Quenched free energy of a disordered hard-core gas on a ladder

No two neighbouring sites of an infinite two-leg ladder may both be occupied. A step adds a rung, with weight u for a particle on the first leg, v for one on the second, or w if it is empty. Steps are independently of type A with (u, v, w) = (5, 1, 1), B with (u, v, w) = (1, 5, 1) or C with (u, v, w) = (1, 1, 5), with probabilities 1/2, 1/4 and 1/4. Bound γ = lim ⟨ln Z⟩/N = −βf per step.

Bounds are rounded outwards (lower ones down, upper ones up), and the gaps between them come from the printed numbers.

The state is the last rung, 00, 10 or 01. From the old state (row) to the new (column), the transfer matrices are A = [1 5 1; 1 0 1; 1 5 0], B = [1 1 5; 1 0 5; 1 1 0] and C = [5 1 1; 5 0 1; 5 1 0].

By Jensen, averaging Z itself bounds γ from above: (1/2)A + (1/4)B + (1/4)C = [2 3 2; 2 0 2; 2 3 0] has the characteristic polynomial λ³ − 2λ² − 16λ − 12 and top eigenvalue 5.3850, so γ ≤ 1.6837. Multiplying each type's matrix by some c > 0 only adds ⟨ln c⟩ to γ, but can improve this annealed bound (Morita). Annealing shifts the types' frequencies to 0.41783, 0.23664 and 0.34553, and c = (7, 6, 4) counters that. It gives [10 20 12; 10 0 12; 10 20 0], with eigenvalue 30.7497, and subtracting (1/2) ln 7 + (1/4) ln 6 + (1/4) ln 4 leaves γ ≤ 1.6585. Such weights on runs of 2 and 3 steps give 1.6486 and 1.64695. From below, ln Z is convex in the entries' logarithms, so each entry may be replaced by its geometric mean: [1.4953 2.2361 1.4953; 1.4953 0 1.4953; 1.4953 2.2361 0] has eigenvalue 4.0226, and γ ≥ 1.3919.

End the product of matrices with the column e = (3, 1, 1), which doesn't change γ. A step M after the k steps W multiplies Z by a weighted mean of the ratios of WMe's components to We's, whatever came earlier. So the mean logarithms of the least and greatest ratio bound γ.
k = 0: Ae = (9, 4, 8): 3 to 8; Be = (9, 8, 4): 3 to 8; Ce = (17, 16, 16): 17/3 to 16. So (3/4) ln 3 + (1/4) ln(17/3) ≤ γ ≤ (3/4) ln 8 + (1/4) ln 16, or 1.257 ≤ γ ≤ 2.253.
k = 1: AAe = (37, 17, 29): 29/8 to 17/4; ABe = (53, 13, 49): 13/4 to 49/8; ACe = (113, 33, 97): 33/4 to 113/9; BAe = (53, 49, 13): 13/4 to 49/8; BBe = (37, 29, 17): 29/8 to 17/4; BCe = (113, 97, 33): 33/4 to 113/9; CAe = (57, 53, 49): 49/16 to 57/17; CBe = (57, 49, 53): 49/16 to 57/17; CCe = (117, 101, 101): 101/16 to 117/17. So 1.417 ≤ γ ≤ 1.728.
k = 2: AAAe = (151, 66, 122): 66/17 to 122/29; AABe = (167, 102, 118): 118/29 to 6; AACe = (375, 210, 278): 278/29 to 210/17; ABAe = (311, 66, 298): 66/13 to 298/49; ABBe = (199, 54, 182): 26/7 to 54/13; ABCe = (631, 146, 598): 146/13 to 598/49; ACAe = (371, 106, 322): 106/33 to 322/97; ACBe = (355, 110, 302): 302/97 to 10/3; ACCe = (723, 218, 622): 723/113 to 218/33; BAAe = (199, 182, 54): 26/7 to 54/13; BABe = (311, 298, 66): 66/13 to 298/49; BACe = (631, 598, 146): 146/13 to 598/49; BBAe = (167, 118, 102): 118/29 to 6; BBBe = (151, 122, 66): 66/17 to 122/29; BBCe = (375, 278, 210): 278/29 to 210/17; BCAe = (355, 302, 110): 302/97 to 10/3; BCBe = (371, 322, 106): 106/33 to 322/97; BCCe = (723, 622, 218): 723/113 to 218/33; CAAe = (231, 214, 202): 214/53 to 202/49; CABe = (327, 314, 278): 278/49 to 314/53; CACe = (695, 662, 598): 695/57 to 662/53; CBAe = (327, 278, 314): 278/49 to 314/53; CBBe = (231, 202, 214): 214/53 to 202/49; CBCe = (695, 598, 662): 695/57 to 662/53; CCAe = (387, 334, 338): 334/101 to 338/101; CCBe = (387, 338, 334): 334/101 to 338/101; CCCe = (787, 686, 686): 787/117 to 686/101. So 1.595 ≤ γ ≤ 1.710.

Gaps are relative to the plain annealed bound's excess over the last row's midpoint, 0.0372.
k | sequences | γ ≥ | γ ≤ | gap | time
2 | 27 | 1.595 | 1.710 | 309% | <0.01 s
3 | 81 | 1.621 | 1.669 | 129% | <0.01 s
4 | 243 | 1.636 | 1.657 | 56% | <0.01 s
5 | 729 | 1.6424 | 1.6505 | 22% | <0.01 s
6 | 2,187 | 1.6448 | 1.6482 | 9.1% | 0.01 s
7 | 6,561 | 1.6458 | 1.6472 | 3.8% | 0.02 s
8 | 19,683 | 1.64620 | 1.64677 | 1.5% | 0.08 s
10 | 177,147 | 1.646436 | 1.646531 | 0.26% | 0.7 s

The periodic chain ABCA = [241 1020 232; 56 245 52; 228 960 221] grows at 1.6369 per step, below γ. Long pure stretches, with eigenvalues 4.03404, 4.03404 and 3 + √14, give 1.5232, below γ.